Building Bazley's bound for ¹Σ⁺, ³Σ⁺ and ³Π in OH⁷⁺ at R = 0.4 bohr

Two electrons move in the continuum around fixed nuclei: O and H are a distance R apart, where R = 0.4. In atomic units Ĥ = h₁ + h₂ + 1/r₁₂, with h = −∇²/2 − 8/r_O − 1/r_H. Energies omit the nuclear repulsion, 8/0.4 = 20. The point group is C∞v, of whose rotations about the z axis only multiples of 45° are used to sort the states. In each of the sectors ¹Σ⁺ (totally symmetric), ³Σ⁺ and ³Π (transforming like x), the levels are E₀ ≤ E₁ ≤ …, with each multiplet counted once. Which configurations carry the lower bound on E₀?

Bounds are rounded outwards (lower ones down, upper ones up). Gaps and percentages come from the printed numbers.

The states of h below −2.1 are counted by the eigenvalues above 1 of its Birman–Schwinger kernel. Expanding that in 1300 Sturmians, with a bound on the rest, shows that eigenvalue number 31 is at most 0.886, so there are only 30: 10×σ + 6×π + 3×δ + φ. Gaussian orbitals |i⟩ approximate those, and 3×π + 5×σ + δ more, marked °, allow for correlation. Bounds on their residuals prove h ≥ Σ eᵢ|i⟩⟨i| − 2.1(1 − P), where P projects on all 43. These are the main ones used below, with their radius about the centre of charge, their mean inverse distance from each kind of centre (which shows where they sit) and their e:

orbital | √⟨r²⟩ | ⟨1/r_O⟩ | ⟨1/r_H⟩ | e
1σ | 0.219 | 8.00 | 2.53 | −34.509
2σ | 0.610 | 2.27 | 2.93 | −10.664
1π | 0.641 | 2.12 | 1.68 | −9.627
3σ | 0.768 | 2.08 | 1.24 | −9.217
4σ | 1.5 | 1.00 | 1.15 | −4.628
5σ | 1.2 | 1.03 | 1.11 | −4.587
2π | 1.3 | 1.00 | 1.03 | −4.524
3π | 1.5 | 0.96 | 0.83 | −4.354
6σ | 1.7 | 0.94 | 0.68 | −4.217
7σ | 2.7 | 0.56 | 0.62 | −2.581
6π | 2.8 | 0.55 | 0.49 | −2.470
10σ | 2.9 | 0.54 | 0.42 | −2.410
7π° | 1.5 | 1.63 | 1.25 | −0.481
11σ° | 1.4 | 1.63 | 2.25 | −0.463
12σ° | 1.4 | 2.03 | 1.35 | −0.130
14σ° | 0.38 | 5.83 | 2.98 | 19.302
9π° | 0.38 | 6.00 | 2.27 | 19.872
15σ° | 0.32 | 13.99 | 2.40 | 29.793

Without repulsion a configuration has its bare energy, the sum of its e. A state with an electron outside P is only known to lie above −34.509 − 2.1 = −36.609, a ceiling on every bound from these orbitals. Bazley's projection restores part of the repulsion: by Cauchy–Schwarz, 1/r₁₂ is at least the operator that is (Q r₁₂ Q)⁻¹ on a set Q of configurations and 0 elsewhere, so that replacement lowers every level. A bound is set either by an eigenvalue of the matrix inside Q or by something left outside. Q starts from the lowest configuration. Each later step adds the lowest one outside if that holds the bound down, and otherwise the one that gains most at that step. The first few give a certificate: with their bare energies D on a diagonal and a rounded matrix M ≥ Q r₁₂ Q, completing squares in D + M⁻¹ − x leaves as many negative ones as there are eigenvalues below x. That is done with the exact M⁻¹ and shown rounded, without terms under 0.0005, and rounding M and x can leave it a little below the table's row for the same configurations. The conclusions use each table's last row, and not these short certificates.

¹Σ⁺ has 15·16/2 (σ⊗σ) + 9·10/2 (π⊗π) + 4·5/2 (δ⊗δ) + 1·2/2 (φ⊗φ) = 176 configurations. From above, 128 correlated Gaussians give −64.1598, which leaves 4.8582 to recover from bare (1σ)².

added to Q | its bare energy | bound set by | E₀ ≥ | recovered
(1σ)² | −34.509 − 34.509 = −69.018 | Q's matrix | −65.354 | 75.4%
1σ 15σ° | −34.509 + 29.793 = −4.716 | Q's matrix | −65.263 | 77.3%
1σ 3σ | −34.509 − 9.217 = −43.726 | Q's matrix | −65.150 | 79.6%
1σ 12σ° | −34.509 − 0.130 = −34.639 | Q's matrix | −65.085 | 81.0%
1σ 6σ | −34.509 − 4.217 = −38.726 | Q's matrix | −65.026 | 82.2%
1σ 10σ | −34.509 − 2.410 = −36.919 | Q's matrix | −64.962 | 83.5%
1σ 2σ | −34.509 − 10.664 = −45.173 | Q's matrix | −64.911 | 84.5%
all 176 |  | Q's matrix | −64.486 | 93.3%

For the first three, with x = −65.168:

rows of M | rows of M⁻¹, to four decimals | diagonal of D + M⁻¹ − x
0.274  −0.045  −0.070 | 3.8652  0.6568  0.4216 | 0.0152
−0.045  0.295  −0.047 | 0.6568  3.5373  0.2968 | 63.9893
−0.070  −0.047  0.715 | 0.4216  0.2968  1.4594 | 22.9014

The quadratic form is about 63.989(v₂ + 0.010v₁ + 0.005v₃)² + 22.900(v₃ + 0.018v₁)² + 0.0008v₁². Outside Q nothing is below 1σ 2σ at −45.173, so E₀ ≥ −65.168, against the table's −65.150.

³Σ⁺ has 15·14/2 (σ⊗σ) + 9·8/2 (π⊗π) + 4·3/2 (δ⊗δ) = 147 configurations. From above, 256 correlated Gaussians give −43.3313, which leaves 1.8417 to recover from bare 1σ 2σ.

added to Q | its bare energy | bound set by | E₀ ≥ | recovered
1σ 2σ | −34.509 − 10.664 = −45.173 | 1σ 3σ | −43.726 | 78.6%
1σ 3σ | −34.509 − 9.217 = −43.726 | Q's matrix | −43.582 | 86.4%
1σ 4σ | −34.509 − 4.628 = −39.137 | Q's matrix | −43.539 | 88.7%
1σ 11σ° | −34.509 − 0.463 = −34.972 | Q's matrix | −43.512 | 90.2%
1σ 7σ | −34.509 − 2.581 = −37.090 | Q's matrix | −43.485 | 91.7%
1σ 14σ° | −34.509 + 19.302 = −15.207 | Q's matrix | −43.471 | 92.4%
1σ 12σ° | −34.509 − 0.130 = −34.639 | Q's matrix | −43.461 | 93.0%
all 147 |  | Q's matrix | −43.352 | 98.9%

For the first three, with x = −43.542:

rows of M | rows of M⁻¹, to four decimals | diagonal of D + M⁻¹ − x
0.629  −0.042  −0.164 | 1.6454  0.0863  0.1911 | 0.0144
−0.042  0.732  0.031 | 0.0863  1.3719  −0.0203 | 1.1879
−0.164  0.031  1.398 | 0.1911  −0.0203  0.7382 | 5.1432

The quadratic form is about 5.143(v₃ + 0.037v₁ − 0.004v₂)² + 1.188(v₂ + 0.073v₁)² + 0.0009v₁². Outside Q nothing is below 1σ 5σ at −39.096, so E₀ ≥ −43.542, against the table's −43.539.

³Π has 15·9 (σ⊗π) + 9·4 (π⊗δ) + 4·1 (δ⊗φ) = 175 configurations. From above, 128 correlated Gaussians give −42.3045, which leaves 1.8315 to recover from bare 1σ 1π.

added to Q | its bare energy | bound set by | E₀ ≥ | recovered
1σ 1π | −34.509 − 9.627 = −44.136 | Q's matrix | −42.568 | 85.6%
1σ 3π | −34.509 − 4.354 = −38.863 | Q's matrix | −42.518 | 88.3%
1σ 7π° | −34.509 − 0.481 = −34.990 | Q's matrix | −42.486 | 90.1%
1σ 6π | −34.509 − 2.470 = −36.979 | Q's matrix | −42.449 | 92.1%
1σ 9π° | −34.509 + 19.872 = −14.637 | Q's matrix | −42.431 | 93.1%
1π 3σ | −9.627 − 9.217 = −18.844 | Q's matrix | −42.421 | 93.6%
1σ 2π | −34.509 − 4.524 = −39.033 | Q's matrix | −42.415 | 94.0%
all 175 |  | Q's matrix | −42.326 | 98.8%

For the first three, with x = −42.488:

rows of M | rows of M⁻¹, to four decimals | diagonal of D + M⁻¹ − x
0.638  −0.183  −0.098 | 1.6659  0.2427  0.1880 | 0.0179
−0.183  1.441  −0.239 | 0.2427  0.7535  0.1732 | 4.3785
−0.098  −0.239  1.177 | 0.1880  0.1732  0.9004 | 8.3984

The quadratic form is about 8.398(v₃ + 0.022v₁ + 0.021v₂)² + 4.375(v₂ + 0.055v₁)² + 0.0007v₁². Outside Q nothing is below 1σ 2π at −39.033, so E₀ ≥ −42.488, against the table's −42.486.

Taking out of the full Q every configuration with an orbital of one symmetry lowers the bounds by:

orbitals | ¹Σ⁺ | ³Σ⁺ | ³Π
σ | 4.532 (to bare (1σ)²) | 1.821 (to bare 1σ 2σ) | 1.810 (to bare 1σ 1π)
π | 0.164 | 0.023 | 1.810 (to bare 1σ 1π)
δ | 0.002 | under 0.001 | 0.022
φ | under 0.001 | unused | under 0.001

The full bounds took 14 s. In the vector that attains each (uncertified), the slack comes from the projected repulsion and from replacing h by e. Those two parts reach from the unrounded bound up to that vector's own true energy, and so need not add up to the gap to the Gaussians' upper bound. That gap is also given relative to the ionization energy (the ion's ground energy, from a separate trial function, less this level's upper bound: −34.505 + 64.159 = 29.654 for ¹Σ⁺, −34.505 + 43.331 = 8.826 for ³Σ⁺, −34.505 + 42.304 = 7.799 for ³Π).

sector | leading weights | true − projected repulsion | ⟨h₁ + h₂⟩ − bare | gap
¹Σ⁺ | (1σ)² 0.997, 1σ 3σ 0.0010, 1σ 2σ 0.00050 | 4.7611 − 4.4343 = 0.3268 | 0.0139 | 0.3262 (1.1%)
³Σ⁺ | 1σ 2σ 0.983, 1σ 3σ 0.0097, 1σ 4σ 0.0039 | 1.7708 − 1.7560 = 0.0148 | 0.0112 | 0.0207 (0.23%)
³Π | 1σ 1π 0.990, 1σ 3π 0.0065, 1σ 7π° 0.0015 | 1.7600 − 1.7450 = 0.0150 | 0.0113 | 0.0215 (0.28%)